Five protons in the 0h9/2 shell with an attraction in J = 6 pairs alone: bounds on the lowest I = 5/2 level

Five protons occupy one j = 9/2 orbit, a finite basis of 10 states. In MeV,
H = −n₆,
where n_J counts the pairs of angular momentum J = 0, 2, …, 8. The lowest level thus has as many J = 6 pairs as its quantum numbers permit. Bound E, the lowest of the two levels with total spin I = 5/2.

Bounds are rounded outwards (lower ones down, upper ones up). Gaps and percentages come from the printed numbers.

⟨H⟩ depends only on the mean n_J ≥ 0, so minimizing it under any conditions that every state obeys bounds E from below. There are 5·4/2 = 10 pairs, so E ≥ 10·(−1) = −10. Written as a sum over pairs, I² fixes X = 6 n₂ + 20 n₄ + 42 n₆ + 72 n₈ at I(I + 1) + 5·3·j(j + 1) = 35/4 + 1485/4 = 380. These sum rules give −9.05, at n₀ = 20/21 and n₆ = 190/21.

The square of the rank-k multipole operator (k = 2, …, 9) can't be negative. Recoupled into pairs, it is G_k = 5 + 2 Σ R_k(J) n_J ≥ 0, with R_k(J) = −10{9/2 9/2 J; 9/2 9/2 k} (a 6j symbol). With v particles unpaired (the seniority), the quasi-spin Casimir gives n₀ = (5 − v)(7 − v)/20. The levels divide into 1 with v = 3 and 1 with v = 5, so n₀ ≤ 2/5.

Of these 9 inequalities the minimum violates four. Each step imposes the violated one that raises the bound most. Bounds come from the unrounded minima.
1. G₂ = 5 + (66 n₀ + 43 n₂ + n₄ − 32 n₆ − 12 n₈)/33 is −1.87 there. Imposing G₂ ≥ 0 gives E ≥ −7.88, at n₀ ≈ 1.442, n₆ = 496/63 and n₈ = 37/54. In its place, G₆ (which was −0.79) would give −8.55, G₇ (which was −2.1) would give −8.94 and n₀ ≤ 2/5 would give −8.96.
2. Imposing n₀ ≤ 2/5 gives E ≥ −7.46, at n₀ = 2/5, n₂ ≈ 1.33, n₆ ≈ 7.46 and n₈ ≈ 0.818. In its place, G₇ (which was −2.4) would give −7.60 and G₅ (which was −0.12) would give −7.86.
3. G₆ = 5 + (858 n₀ − 416 n₂ + 328 n₄ − 365 n₆ − 75 n₈)/429 is −2.0 there. Imposing G₆ ≥ 0 gives E ≥ −6.71, at n₀ = 2/5, n₂ = 19/24, n₄ ≈ 1.11, n₆ = 161/24 and n₈ ≈ 0.990.
Now all 9 hold. The linear program's multipliers give a certificate, in which no term after the first is negative in this sector. Using Σ n_J = 10,
H = −161/24 + (31/48) G₂ + (265/176) (2/5 − n₀) + (91/240) G₆ + (31/2640) (X − 380) ≥ −161/24.
Leaving out one group at a time, the linear program falls to −8.94 without the even-rank G_k and to −7.01 without seniority, and can spare the odd-rank G_k.

Trial states in this sector bound E from above. The one of seniority 3, with n_J ≈ 0.40, 1.29, 3.37, 1.69, 3.25, gives E ≤ −1.69. The best I = 5/2 vector in 18 determinants (30 ms), with n_J ≈ 0, 2.70, 1.94, 2.03, 3.33, gives E ≤ −2.03. (A state of greatest G₂ does as well, to two decimals.) The best vector's excess of 4.68 MeV over −6.71 comes from the certificate's terms (multiplier times value in the unrounded state), led by (31/48)·5.39 for G₂ (74%), (265/176)·0.400 for (2/5 − n₀) (13%) and (91/240)·1.56 for G₆ (13%).

For O of the form a†a†a† (T1) or a†a†a (T2), the three-body terms of O†O + OO† ≥ 0 cancel, which leaves 22 matrix conditions on the n_J, of size ≤ 5. Step 3 violates 13, above all T2 at rank 13/2. That one implies 236 n₀ + 81 n₂ + 114 n₄ − 77 n₆ + 36 n₈ ≥ 0, where step 3 has −196, and this cut alone gives −5.64. With all 22, a minimum (uncertified) has n_J ≈ 0.40, 1.04, 1.59, 5.34, 1.64.
conditions | E ≥ | gap | time
sum rules | −9.05 | 702% | <1 ms
linear program | −6.71 | 468% | 1 ms
+ T1 | −5.70 | 367% | 20 ms
+ T2 | −5.34 | 331% | 40 ms
Gaps to the upper bound are shares of the 1 MeV spread of the pair energies. So −5.34 ≤ E ≤ −2.03 MeV, with the lower bound from the T2 row, whose own certificate isn't printed.

Adding ⟨H⟩ ≤ −2.03 and extremizing each n_J encloses its mean in the true lowest state.
J | linear program | + T1, T2
0 | 0.00 to 0.40 | 0.00 to 0.40
2 | 0.00 to 3.55 | 0.51 to 2.81
4 | 0.31 to 5.34 | 1.35 to 4.18
6 | 2.03 to 6.71 | 2.03 to 5.34
8 | 0.99 to 3.62 | 1.61 to 3.44